Power iteration with two-sided bounds for two electrons on a bow tie

The bonds ⟨ij⟩ are 1–2, 1–3, 2–3, 3–4, 3–5, 4–5. An up and a down electron hop with amplitude −t, and have energy U on the same site and V on bonded sites. Enclose the lowest eigenvalue E₀ for
  (a) t = 2; U = 3; V = −2
  (b) t = 2 on 1–2, 4–5 and 3 elsewhere; U = −8; V = 1
  (c) t = 1; U = 2; V = −4
  (d) t = 1; U = −4; V = 1

Bounds are rounded outwards (lower ones down, upper ones up). Percentages come from the rounded numbers as printed.

(a) Let ψ depend on the particles' sites, in the order named. No off-diagonal element is positive, so by Perron–Frobenius some ground state is nonnegative and has every symmetry. Up to the site permutations (1 4 2 5) and (1 2), and exchanging the electrons, the amplitudes (with their weights) are ψ₁ on [1,1] (4), ψ₂ on [1,2] (4), ψ₃ on [1,3] (8), ψ₄ on [1,4] (8), ψ₅ on [3,3] (1). The weight w counts the configurations that share an amplitude. H is symmetric for the squared norm Σ wψ², and ⟨H⟩ = Σ wψ(Hψ)/Σ wψ². On the amplitudes, H acts as
  (Hψ)₁ = 3ψ₁ − 4ψ₂ − 4ψ₃
  (Hψ)₂ = −4ψ₁ − 2ψ₂ − 4ψ₃
  (Hψ)₃ = −2ψ₁ − 2ψ₂ − 4ψ₃ − 4ψ₄ − 2ψ₅
  (Hψ)₄ = −4ψ₃ − 4ψ₄
  (Hψ)₅ = −16ψ₃ + 3ψ₅

For any positive ψ, E₀ lies between the least and the greatest ratio Hψ/ψ (Collatz–Wielandt), taken entry by entry. A well-chosen constant minus H amplifies the ground state. Apply 4 − H repeatedly, removing common factors. Each row gives valid bounds, rounded outwards, with the first entry that sets each, and the best are kept:
ψ | Hψ | least ratio | greatest ratio
(1, 1, 1, 1, 1) | (−5, −10, −14, −8, −13) | −14.0000 (ψ₃) | −5.0000 (ψ₁)
(9, 14, 18, 12, 17) | (−101, −136, −200, −120, −237) | −13.9412 (ψ₅) | −9.7142 (ψ₂)
(137, 192, 272, 168, 305) | (−1445, −2020, −3028, −1760, −3437) | −11.2689 (ψ₅) | −10.4761 (ψ₄)
The last ψ has ⟨H⟩ = −12345873/1133221 ≤ −10.8944.

Hence −11.2689 ≤ E₀ ≤ −10.8944, a gap of 4.2% of the trial energy's depth below the best unsymmetrized configuration (at −2). Numerically (uncertified) E₀ ≈ −10.9047, so the lower bound has 97% of the slack.

(b) Now
  (Hψ)₁ = −8ψ₁ − 4ψ₂ − 6ψ₃
  (Hψ)₂ = −4ψ₁ + ψ₂ − 6ψ₃
  (Hψ)₃ = −3ψ₁ − 3ψ₂ − ψ₃ − 6ψ₄ − 3ψ₅
  (Hψ)₄ = −6ψ₃ − 4ψ₄
  (Hψ)₅ = −24ψ₃ − 8ψ₅

Apply −1 − H repeatedly:
ψ | Hψ | least ratio | greatest ratio
(1, 1, 1, 1, 1) | (−18, −9, −16, −10, −32) | −32.0000 (ψ₅) | −9.0000 (ψ₂)
(17, 8, 15, 9, 31) | (−258, −150, −237, −126, −608) | −19.6130 (ψ₅) | −14.0000 (ψ₄)
(241, 142, 222, 117, 577) | (−3828, −2154, −3804, −1800, −9944) | −17.2340 (ψ₅) | −15.1690 (ψ₂)
The last ψ has ⟨H⟩ = −19092056/1149693 ≤ −16.6062.

Hence −17.2340 ≤ E₀ ≤ −16.6062, a gap of 7.3% of the trial energy's depth below the best unsymmetrized configuration (at −8). Numerically E₀ ≈ −16.6632, so the lower bound has 91% of the slack.

(c) Now
  (Hψ)₁ = 2ψ₁ − 2ψ₂ − 2ψ₃
  (Hψ)₂ = −2ψ₁ − 4ψ₂ − 2ψ₃
  (Hψ)₃ = −ψ₁ − ψ₂ − 5ψ₃ − 2ψ₄ − ψ₅
  (Hψ)₄ = −2ψ₃ − 2ψ₄
  (Hψ)₅ = −8ψ₃ + 2ψ₅

Apply 2 − H repeatedly:
ψ | Hψ | least ratio | greatest ratio
(1, 1, 1, 1, 1) | (−2, −8, −10, −4, −6) | −10.0000 (ψ₃) | −2.0000 (ψ₁)
(2, 5, 6, 3, 4) | (−18, −36, −47, −18, −40) | −10.0000 (ψ₅) | −6.0000 (ψ₄)
(22, 46, 59, 24, 48) | (−166, −346, −459, −166, −376) | −7.8334 (ψ₅) | −6.9166 (ψ₄)
(210, 438, 577, 214, 472) | (−1610, −3326, −4433, −1582, −3672) | −7.7797 (ψ₅) | −7.3925 (ψ₄)
The last ψ has ⟨H⟩ = −32083848/4196360 ≤ −7.6456.

Hence −7.7797 ≤ E₀ ≤ −7.6456, a gap of 3.7% of the trial energy's depth below the best unsymmetrized configuration (at −4). Numerically E₀ ≈ −7.6469, so the lower bound has over 99% of the slack.

(d) Now
  (Hψ)₁ = −4ψ₁ − 2ψ₂ − 2ψ₃
  (Hψ)₂ = −2ψ₁ + ψ₂ − 2ψ₃
  (Hψ)₃ = −ψ₁ − ψ₂ − 2ψ₄ − ψ₅
  (Hψ)₄ = −2ψ₃ − 2ψ₄
  (Hψ)₅ = −8ψ₃ − 4ψ₅

Apply −H repeatedly:
ψ | Hψ | least ratio | greatest ratio
(1, 1, 1, 1, 1) | (−8, −3, −5, −4, −12) | −12.0000 (ψ₅) | −3.0000 (ψ₂)
(8, 3, 5, 4, 12) | (−48, −23, −31, −18, −88) | −7.6667 (ψ₂) | −4.5000 (ψ₄)
(48, 23, 31, 18, 88) | (−300, −135, −195, −98, −600) | −6.8182 (ψ₅) | −5.4444 (ψ₄)
(300, 135, 195, 98, 600) | (−1860, −855, −1231, −586, −3960) | −6.6000 (ψ₅) | −5.9795 (ψ₄)
The last ψ has ⟨H⟩ = −7449484/1173932 ≤ −6.3457.

Hence −6.6 ≤ E₀ ≤ −6.3457, a gap of 11% of the trial energy's depth below the best unsymmetrized configuration (at −4). Numerically E₀ ≈ −6.3599, so the lower bound has 94% of the slack.